The anatomy of a DQG certificate for HPF⁻ with F–P–H at 120°, (8e, 6o)

The model geometry is Cs, with these bond lengths in Å: P–F 1.73; P–H 1.46. Angle: H–P–F 96°. From there the angle F–P–H is set to 120°. H is the Coulomb Hamiltonian of 8 electrons in the 6 natural orbitals of a ¹A′ CASSCF/cc-pVDZ solution, with 9 inner orbitals (6 a′, 3 a″) kept full. This finite model is defined by its integrals in double precision, and its lower bounds say nothing about the continuum.

Orbitals (Cs labels; main atomic weights; outer means beyond the valence shells):
1 (a′): mainly s; F 2s 72%, P 3s 18%
2 (a′): mainly s; P 3s 59%, F 2s 18%
3 (a′): F 2p
4 (a′): σ(P–F); F 2p 76%, P 3p 19%
5 (a′): σ*(P–F); P 3p 49%, F 2p 13%, non-valence 28%
6 (a′): outer F p

The determinant Φ with occupations |222200⟩ lies at −440.7081 hartree. E is H's lowest singlet eigenvalue, in millihartree (mEh) from there, and −E will be called the correlation energy. Which spin and symmetry blocks of the D, Q and G conditions carry the lower bound, and which squares hold its slack?

Energy bounds are rounded outwards (lower ones down, upper ones up). The gaps and percentages that follow come from the printed numbers, except the channels' shares in Φ and Ψ, which are rounded to add up to 100%.

⟨H⟩ is linear in the one- and two-electron density matrices (the moments), so its minimum under conditions that every state obeys is a lower bound, here certified in interval arithmetic. The minimizing moments are called the optimum. With annihilators a, occupations n = a†a and their total N, ⟨B†B⟩ ≥ 0 for any linear combination B of monomials aa (D), a†a† (Q) or a†a (G). For aaa (T1) or a†aa (T2), the three-electron terms cancel in ⟨B†B + BB†⟩ ≥ 0. T2′ is ⟨B†B + CC†⟩ ≥ 0, where C is of type a†aa and B adds single annihilators to it. The moments are spin-invariant, and obey the sum rules ⟨X(N − 8)⟩ = ⟨XS_z⟩ = 0 for X = 1 or a†a. So the 8 electrons form 10 singlet and 18 triplet pairs, and the 4 holes 3 and 3. The singlet operators are P(p,q) = (a_p↑a_q↓ + a_q↑a_p↓)/√2, P(p,p) = a_p↑a_p↓ and C(p,q) = (a†_p↑a_q↑ + a†_p↓a_q↓)/√2, and the triplets are represented by R(p,q) = a_p↑a_q↑ and M(p,q) = a†_p↑a_q↓. Each condition thus splits into a singlet and a triplet channel, which are matrices with a row for each operator.

Full CI (105 ¹A′ functions) gives a state Ψ with the leading weights |222200⟩ 0.980, |222020⟩ 0.0084, |221111⟩ 0.0079, |220202⟩ 0.0033, |202220⟩ 0.00020 and occupations 2.000, 1.999, 1.985, 1.975, 0.026, 0.015. Ψ proves E ≤ −56.1153 and is numerically exact, so a lower bound's gap to that is its own slack. DQG gives E ≥ −57.153 in 0.2 s, a gap of 1.0377 mEh, or 1.8% of the correlation energy.

The multipliers found write H − L = Σ w B†B, with L the bound and w ≥ 0 in mEh, up to the sum rules and the spin average. So in Φ the squares add up to −L = 57.153 mEh. These are the largest, with the leading terms of each normalized B (all such details are uncertified).
block | terms of B that annihilate Φ | its other terms | w | ⟨B†B⟩ in Φ | product
G singlet A′ | 0.74 C(3,6) − 0.60 C(4,5) − 0.11 C(1,2) + … | −0.12 C(2,2) − 0.12 C(5,4) + 0.10 C(6,3) + 0.08 C(3,3) + 0.03 C(4,4) + … | 1704 | 0.024 | 40.9
G triplet A′ | 0.71 M(3,6) − 0.50 M(4,5) + 0.44 M(1,5) + … | 0.06 M(5,4) − 0.05 M(6,3) + … | 1042 | 0.0059 | 6.15
D singlet A′ | 0.77 P(6,6) + 0.63 P(5,5) + … | 0.06 P(4,4) + 0.05 P(3,3) + 0.02 P(2,2) + 0.01 P(1,1) | 368 | 0.0071 | 2.61
Q singlet A′ | 0.78 P†(1,1) − 0.56 P†(1,2) + 0.22 P†(2,2) + … | 0.02 P†(5,5) + 0.02 P†(6,6) | 2781 | 0.00059 | 1.64
That is 90% of the sum.

In Ψ they add up to the gap, and the bound would be exact if every B annihilated Ψ. These are the largest there.
block | terms of B that annihilate Φ | its other terms | w | ⟨B†B⟩ in Ψ | product
G singlet A′ | 0.74 C(3,6) − 0.60 C(4,5) − 0.11 C(1,2) + … | −0.12 C(2,2) − 0.12 C(5,4) + 0.10 C(6,3) + 0.08 C(3,3) + 0.03 C(4,4) + … | 1704 | 0.00021 | 0.358
G singlet A′ | 0.63 C(4,5) + 0.54 C(3,6) + 0.32 C(5,6) + … | −0.02 C(6,3) − 0.02 C(1,1) + 0.02 C(3,3) + 0.01 C(5,4) + … | 732 | 0.00013 | 0.0952
G singlet A′ | 0.64 C(4,6) − 0.44 C(3,5) + 0.30 C(4,5) + … | 0.05 C(4,4) − 0.05 C(2,2) + 0.01 C(5,3) + … | 744 | 0.00012 | 0.0893
G singlet A′ | 0.53 C(5,6) − 0.40 C(4,3) + 0.38 C(4,6) + … | 0.06 C(3,3) − 0.05 C(4,4) − 0.01 C(1,1) + … | 810 | 0.00010 | 0.0810
That is 60% of the sum.

Each channel's share of those two sums, over all its squares before rounding, and the bound without it:
channel | rows | in Φ | in Ψ | E ≥ without it | factor on the gap
D singlet | 21 | 5% | 2% | −57.923 | ×1.74
D triplet | 15 | < 1% | < 1% | −57.153 | ×1.00
Q singlet | 21 | 8% | 11% | −61.44 | ×5.13
Q triplet | 15 | < 1% | 3% | −57.852 | ×1.67
G singlet | 36 | 74% | 71% | −177.9 | ×117
G triplet | 36 | 13% | 13% | −58.94 | ×2.72

Without the G singlet, the optimum violates G, for example on orbitals 3 [F 2p], 4 [σ(P–F)], 5 [σ*(P–F)] and 6 [outer F p]. Take B₁ = a†₆↑a₃↑, B₂ = a†₅↓a₄↓ and B₃ = a†₄↑a₅↑.
rounded mean of | Ψ | optimum
B₁†B₁ = n₃↑(1−n₆↑) = n₃↑ − n₃↑n₆↑ | 0.992 | 0.964
B₂†B₂ = n₄↓(1−n₅↓) = n₄↓ − n₄↓n₅↓ | 0.987 | 0.964
B₃†B₃ = (1−n₄↑)n₅↑ = n₅↑ − n₄↑n₅↑ | 0.012 | 0.035
B₁†B₂ = a†₃↑a₆↑a†₅↓a₄↓ = −a†₃↑a†₅↓a₆↑a₄↓ | −0.006 | 0.000
B₁†B₃ = a†₃↑a₆↑a†₄↑a₅↑ = −a†₃↑a†₄↑a₆↑a₅↑ | 0.038 | 0.185
B₂†B₃ = a†₄↓a₅↓a†₄↑a₅↑ = a†₄↑a†₄↓a₅↓a₅↑ | −0.091 | −0.185
For B = B₁ − B₂ − 4B₃, the last column gives ⟨B†B⟩ = 0.964 + 0.964 + 16×0.035 − 2×0.000 − 8×0.185 − 8×0.185 = −0.472, against 1.151 in Ψ.

Without the Q singlet, the optimum violates Q, for example on orbitals 1 [mainly s], 4 [σ(P–F)] and 5 [σ*(P–F)]. Take B₁ = a†₅↑a†₅↓, B₂ = a†₄↑a†₄↓ and B₃ = a†₁↑a†₁↓.
rounded mean of | Ψ | optimum
B₁†B₁ = (1−n₅↑)(1−n₅↓) = 1 − n₅↑ − n₅↓ + n₅↑n₅↓ | 0.9830 | 0.9820
B₂†B₂ = (1−n₄↑)(1−n₄↓) = 1 − n₄↑ − n₄↓ + n₄↑n₄↓ | 0.0086 | 0.0085
B₃†B₃ = (1−n₁↑)(1−n₁↓) = 1 − n₁↑ − n₁↓ + n₁↑n₁↓ | 0.0001 | 0.0006
B₁†B₂ = a₅↓a₅↑a†₄↑a†₄↓ = a†₄↑a†₄↓a₅↓a₅↑ | −0.0912 | −0.0981
B₁†B₃ = a₅↓a₅↑a†₁↑a†₁↓ = a†₁↑a†₁↓a₅↓a₅↑ | −0.0092 | −0.0271
B₂†B₃ = a₄↓a₄↑a†₁↑a†₁↓ = a†₁↑a†₁↓a₄↓a₄↑ | 0.0009 | −0.0023
For B = B₁ + 6B₂ + 5B₃, the last column gives ⟨B†B⟩ = 0.9820 + 36×0.0085 + 25×0.0006 − 12×0.0981 − 10×0.0271 − 60×0.0023 = −0.2832, against 0.1627 in Ψ.

Without the G triplet, the optimum violates G, for example on orbitals 3 [F 2p], 4 [σ(P–F)], 5 [σ*(P–F)] and 6 [outer F p]. Take B₁ = a†₆↑a₃↓, B₂ = a†₅↑a₄↓ and B₃ = a†₃↑a₆↓.
rounded mean of | Ψ | optimum
B₁†B₁ = n₃↓(1−n₆↑) = n₃↓ − n₃↓n₆↑ | 0.9884 | 0.9883
B₂†B₂ = n₄↓(1−n₅↑) = n₄↓ − n₄↓n₅↑ | 0.9831 | 0.9831
B₃†B₃ = (1−n₃↑)n₆↓ = n₆↓ − n₃↑n₆↓ | 0.0036 | 0.0048
B₁†B₂ = a†₃↓a₆↑a†₅↑a₄↓ = −a†₃↓a†₅↑a₆↑a₄↓ | −0.0016 | −0.0021
B₁†B₃ = a†₃↓a₆↑a†₃↑a₆↓ = −a†₃↑a†₃↓a₆↓a₆↑ | 0.0579 | 0.0687
B₂†B₃ = a†₄↓a₅↑a†₃↑a₆↓ = −a†₃↑a†₄↓a₆↓a₅↑ | −0.0109 | −0.0245
For B = 2B₁ − B₂ − 27B₃, the last column gives ⟨B†B⟩ = 4×0.9883 + 0.9831 + 729×0.0048 + 4×0.0021 − 108×0.0687 − 54×0.0245 = −0.2987, against 0.7257 in Ψ.

Without the D singlet, the optimum violates D, for example on orbitals 4 [σ(P–F)], 5 [σ*(P–F)] and 6 [outer F p]. Take B₁ = a₄↓a₄↑, B₂ = a₅↓a₅↑ and B₃ = a₆↓a₆↑.
rounded mean of | Ψ | optimum
B₁†B₁ = n₄↑n₄↓ | 0.9835 | 0.9837
B₂†B₂ = n₅↑n₅↓ | 0.0090 | 0.0094
B₃†B₃ = n₆↑n₆↓ | 0.0036 | 0.0038
B₁†B₂ = a†₄↑a†₄↓a₅↓a₅↑ | −0.0912 | −0.0957
B₁†B₃ = a†₄↑a†₄↓a₆↓a₆↑ | −0.0061 | −0.0165
B₂†B₃ = a†₅↑a†₅↓a₆↓a₆↑ | 0.0014 | −0.0004
For B = B₁ + 8B₂ + 4B₃, the last column gives ⟨B†B⟩ = 0.9837 + 64×0.0094 + 16×0.0038 − 16×0.0957 − 8×0.0165 − 64×0.0004 = −0.0427, against 0.1987 in Ψ.

Without the Q triplet, the optimum violates Q, for example on orbitals 1, 2 [mainly s], 4 [σ(P–F)] and 5 [σ*(P–F)]. Take B₁ = a†₁↑a†₂↑ and B₂ = a†₄↑a†₅↑.
rounded mean of | Ψ | optimum
B₁†B₁ = (1−n₁↑)(1−n₂↑) = 1 − n₁↑ − n₂↑ + n₁↑n₂↑ | 0.0000 | 0.0000
B₂†B₂ = (1−n₄↑)(1−n₅↑) = 1 − n₄↑ − n₅↑ + n₄↑n₅↑ | 0.0002 | −0.0001
B₁†B₂ = a₂↑a₁↑a†₄↑a†₅↑ = a†₄↑a†₅↑a₂↑a₁↑ | 0.0000 | −0.0005
The last column's −0.0001 for B₂ is already impossible, and the cross term makes it worse. For B = B₁ + B₂, ⟨B†B⟩ = 0.0000 − 0.0001 − 2×0.0005 = −0.0011, against 0.0002 in Ψ.

Adding three-index channels to DQG, one at a time:
added | rows | E ≥ | gap closed | seconds
T1 doublet | 70 | −56.848 | 29% | 0.3
T1 quartet | 20 | −57.153 | 0% | 0.2
T2′ doublet | 222 | −56.1670 | 95% | 1.3
T2′ quartet | 90 | −56.616 | 52% | 0.3
all four | 402 | −56.1637 | 95% | 1.6